One electron on the bare nuclei of C₃H₇O₂P (SMILES CC(P)C(=O)O)

The 13 nuclei of C₃H₇O₂P are fixed by this idealized Z-matrix, in bohr and degrees:
C1
C2 C1 2.9
P3 C2 3.55 C1 109
C4 C2 2.9 C1 110 P3 −130
O5 C4 2.3 C2 127 C1 −15
O6 C4 2.55 C2 113 C1 170
H7 C1 2.05 C2 111 P3 −175
H8 C1 2.05 C2 112 P3 −55
H9 C1 2.05 C2 112 P3 65
H10 C2 2.05 C1 108 H7 −60
H11 P3 2.7 C2 96 C1 −170
H12 P3 2.65 C2 97 C1 −75
H13 O6 1.85 C4 104 C2 180
One nonrelativistic electron in ℝ³ has H = −½Δ − Σ Zᵢ/rᵢ in atomic units. We enclose the deepest levels of this ion, C₃H₇O₂P⁵⁵⁺.

Bounds are rounded outwards (lower ones down, upper ones up). Percentages come from the printed numbers.

Near a nucleus Z, the other 12 attract by Φ + U₁ + U₂ + …, where the multipole Uₗ has the angular mean square (Mₗrˡ)²/(2l+1), so M₁ is the field. Its 1s level should be near e = −Z²/2 − Φ. Distances are shown rounded, but all sums use them unrounded.
P3: Φ = 6/5.26 + 6/3.55 + 6/5.52 + 8/7.57 + 8/5.96 + 1/7.12 + 1/5.55 + 1/5.72 + 1/4.57 + 1/2.7 + 1/2.65 + 1/7.68 ≈ 7.909, so e ≈ −120.409. The fields, 0.48 from C2, 0.23 from O6, 0.22 from C1, 0.20 from C4 and 8 more, combine to M₁ = 1.26; M₂ = 0.167 and M₃ = 0.055.
O5: Φ = 6/5.38 + 6/4.66 + 15/7.57 + 6/2.3 + 8/4.20 + 1/5.05 + 1/7.40 + 1/5.61 + 1/5.67 + 1/7.78 + 1/7.31 + 1/4.15 ≈ 10.093, so e ≈ −42.093. The fields, 1.1 from C4, 0.45 from O6, 0.28 from C2, 0.26 from P3 and 8 more, combine to M₁ = 2.22; M₂ = 0.619 and M₃ = 0.225.
O6: Φ = 6/7.03 + 6/4.55 + 15/5.96 + 6/2.55 + 8/4.20 + 1/7.62 + 1/8.63 + 1/7.58 + 1/5.16 + 1/4.74 + 1/6.14 + 1/1.85 ≈ 10.436, so e ≈ −42.436. The fields, 0.92 from C4, 0.45 from O5, 0.42 from P3, 0.29 from H13 and 8 more, combine to M₁ = 1.85; M₂ = 0.460 and M₃ = 0.190.

Cutting space into disjoint balls and their exterior, with Neumann conditions, lowers every level. For a nucleus alone in a ball of radius d, the slopes of hydrogen's regular s and p solutions at Zd give floors, in units of Z²: P (d = 1) has its first two levels above −0.501×225 and −0.126×225; O (d = 0.7) has its first two levels above −0.503×64 and −0.181×64; C (d = 0.7) has no level under −0.522×36; H (d = 0.5) has no level under −3.056. In P3's ball the others attract by at most Σ Z/(distance − 1) ≈ 6/4.26 + 6/2.55 + 6/4.52 + 8/6.57 + 8/4.96 + 1/6.12 + 1/4.55 + 1/4.72 + 1/3.57 + 1/1.7 + 1/1.65 + 1/6.68, which rounds up to 10.2. The exterior's potential is harmonic, so it is lowest on some ball's surface. For each ball, here are that attraction, the floors under its first two levels, and the floor under the potential on its surface.
ball | others | first | second | surface
C1 | 13.5 | −32.3 | – | −22.1
C2 | 17.2 | −36.0 | – | −25.8
P3 | 10.2 | −123.0 | −38.6 | −25.2
C4 | 18.4 | −37.2 | – | −27.0
O5 | 12.4 | −44.6 | −24.0 | −23.9
O6 | 12.9 | −45.1 | −24.5 | −24.4
H10 (the worst H) | 15.5 | −18.6 | – | −17.5
So at most 3 levels lie under ρ = −38.6, set by P3's second level, and the ground energy is at least −123, against −1568 for the united atom. The balls tried give no ρ a full hartree above the 1s levels of C, so those aren't enclosed.

With that count, Temple's lower bound lies about σ²/(−38.6 − e) under the energy of a trial function with variance σ². A plain 1s has σ² ≈ M₁²/Z² + 9M₂²/2Z⁴ + 45M₃²/Z⁶. The factor 1 + Σ Uₗ(1/(lZ²) + r/((l+1)Z)), over l ≤ L, cancels those multipoles and gains about 9M₁²/4Z⁴ + 15M₂²/2Z⁶ + 525M₃²/8Z⁸.
P3: σ² ≈ 1.26²/225 + 0.167²/11250 + 0.055²/253125 ≈ 0.0071, and with every remainder bounded it is at most 0.0071, costing 0.0071/81.8 = 8.7×10⁻⁵. Polarizing gains 7.1×10⁻⁵ + 1.8×10⁻⁸ + 7.7×10⁻¹¹, and leaves σ² ≤ 2.9×10⁻⁶, 4.9×10⁻⁸, 3.6×10⁻⁸ for L = 1, 2, 3.
O5: σ² ≈ 2.22²/64 + 0.619²/910 + 0.225²/5825 ≈ 0.077, and with every remainder bounded it is at most 0.078, costing 0.078/3.49 = 0.022. Polarizing gains 0.0027 + 1.1×10⁻⁵ + 2.0×10⁻⁷, and leaves σ² ≤ 0.00069, 7.3×10⁻⁵, 5.9×10⁻⁵ for L = 1, 2, 3.
O6: σ² ≈ 1.85²/64 + 0.460²/910 + 0.190²/5825 ≈ 0.054, and with every remainder bounded it is at most 0.054, costing 0.054/3.84 = 0.014. Polarizing gains 0.0019 + 6.1×10⁻⁶ + 1.4×10⁻⁷, and leaves σ² ≤ 0.00036, 3.7×10⁻⁵, 2.9×10⁻⁵ for L = 1, 2, 3.

Lehmann's method treats the 3 functions together: if (H−λ)(H−ρ) is negative on the span of m of them, m levels lie between λ and ρ. Terms between sites are bounded by Cauchy–Schwarz. This and Ritz's upper bounds take 0.4 s of interval arithmetic. The table has each level's enclosure without polarization, its widths before rounding as L grows, and the best enclosure.
level | near | L=0 | widths at L=1, 2, 3 | best | width/Φ
1 | P3 | [−120.409232, −120.409145] | 4×10⁻⁸, 5×10⁻¹⁰, 4×10⁻¹⁰ | [−120.409215631, −120.409215630] | 1×10⁻⁸%
2 | O6 | [−42.451, −42.436] | 9×10⁻⁵, 9×10⁻⁶, 7×10⁻⁶ | [−42.438186, −42.438179] | 7×10⁻⁵%
3 | O5 | [−42.116, −42.093] | 0.0002, 2×10⁻⁵, 1×10⁻⁵ | [−42.09607, −42.09605] | 0.0002%

The O levels spread over at least 0.342, from O6 up to O5. To more digits O5's e is in [−42.0933127, −42.0933126], so level 3 lies between 0.00273 and 0.00276 below it. The balls' −123 was 2.2% too low.